Making a bootstrap see the offset charge of a loop of three Josephson junctions

Superconducting islands 1 and 2 and the ground, 0, are joined by the junctions 1–0 (area 0.5), 1–2 (flux phase π) and 2–0. A junction of the default area, 1, has capacitance C and Josephson energy 0.5, in units of e²/2C. A further capacitance C joins 1–2. H = 4(n − g)ᵀc⁻¹(n − g) + V, where c is the capacitance matrix in units of C, nⱼ = −i ∂/∂φⱼ counts Cooper pairs, with no cut-off, the offset charges are g = (0.3, 0.25), and
  V = −0.25 cos φ₁ − 0.5 cos φ₂ + 0.5 cos(φ₁ − φ₂).
Bound the ground energy E₀.

Bounds, including those on the charging energy, ε and the shift, are rounded outwards (lower ones down, upper ones up). Gaps and percentages come from the printed numbers.

Here c = [2.5, −2; −2, 3], so the charging energy at g = 0 is (24n₁² + 32n₁n₂ + 20n₂²)/7. With the offsets it is (2400n₁² + 3200n₁n₂ + 2000n₂² − 2240n₁ − 1960n₂ + 581)/700. With uⱼ = exp(iφⱼ), n − g has the same commutators as n, so squares alone can't prove more than the ground energy at g = 0. But charges are integers, which makes each of these products P nonnegative:
  n₁(n₁ − 1), n₂(n₂ − 1), (n₁ + n₂)(n₁ + n₂ − 1), (n₁ − n₂)(n₁ − n₂ − 1)

Subtracting
  0.8n₁(n₁ − 1) + 2.4(n₁ + n₂)(n₁ + n₂ − 1)
leaves the charging energy (160n₁² − 160n₁n₂ + 320n₂² − 280n₂ + 581)/700, which is at least 0.73 for all real n. Its offset can only raise the energy, so E₀ ≥ 0.73 + min ε, where ε is the local energy of any exp F under (8n₁² − 8n₁n₂ + 16n₂²)/35 + V. Take
  F = 0.13 cos φ₁ + 0.54 cos φ₂ − 0.34 cos(φ₁ − φ₂)
  ∂₁F = −0.13 sin φ₁ + 0.34 sin(φ₁ − φ₂)
  ∂₂F = −0.54 sin φ₂ − 0.34 sin(φ₁ − φ₂)
  ε = (−10625 − 10095 cos φ₁ − 20824 cos φ₂ + 169 cos 2φ₁ − 702 cos(φ₁ + φ₂) + 17252 cos(φ₁ − φ₂) + 5832 cos 2φ₂ − 1326 cos(2φ₁ − φ₂) − 9180 cos(φ₁ − 2φ₂) + 4624 cos(2φ₁ − 2φ₂))/87500
A sum of squares proves ε ≥ −0.36, so E₀ ≥ 0.37. On the charge states (−1, 2), (0, 0), (0, 1), (1, −1), (1, 0),
  H = [2901/700, 0, 0.25, 0, 0; 0, 0.83, −0.25, 0.25, −0.125; 0.25, −0.25, 621/700, 0, 0.25; 0, 0.25, 0, 1501/700, −0.25; 0, −0.125, 0.25, −0.25, 741/700],
and the vector (−0.07, 0.91, 1, −0.2, −0.37) gives E₀ ≤ 0.551.

Level L imposes ⟨O†O⟩ ≥ 0 on products of up to L of V's exponentials, or up to L − 1 and one charge, and ⟨O†PO⟩ ≥ 0 on products of up to L − 1. The duals are checked exactly. The gap is the distance to the best upper bound, relative to the shift E₀(g) − E₀(0) ≈ 0.647.

L | free moments | lower bound without P | with P | gap | seconds
1 | 20 | −0.19 | 0.39 | 0.23 | 0.03
2 | 98 | −0.1106 | 0.5302 | 0.011 | 0.4
3 | 248 | −0.10963 | 0.53659 | 0.0012 | 8

A trial state with all |nⱼ| ≤ 15 gives E₀ ≤ 0.53737. At g = 0, the last bound without P and a similar trial state put E₀(0) in [−0.10963, −0.10961], so the shift lies in [0.6462, 0.6470]. At level 2 the heaviest term with P is about 2.0 O†PO, with P = (n₁ + n₂)(n₁ + n₂ − 1) and O ≈ 1 − 0.1u₁u₂⁻¹, rounded to tenths and without any smaller terms.

kept at level 2 (selected cases) | lower bound | part of the full gain
no P | −0.1106 | 0%
only ⟨P⟩ ≥ 0 | 0.4613 | 89.2%
only single islands' P | 0.0949 | 32.1%
only P = n₁(n₁ − 1) | 0.0088 | 18.6%
only P = n₂(n₂ − 1) | −0.0395 | 11.1%
only P = (n₁ + n₂)(n₁ + n₂ − 1) | 0.3594 | 73.3%
everything | 0.5302 | 100%

The last optimum without P has ⟨n⟩ = g, and its least ⟨P⟩ is ⟨(n₁ + n₂)(n₁ + n₂ − 1)⟩ = −0.23, which no integer charge allows.

As the first offset varies, with the products P shifted to follow it:

g₁ | E₀, from level 2 and a trial state
0 | [0.0554, 0.0571]
0.2 | [0.3762, 0.3785]
0.4 | [0.4436, 0.4461]
0.6 | [0.1134, 0.1155]
0.8 | [−0.0372, −0.0353]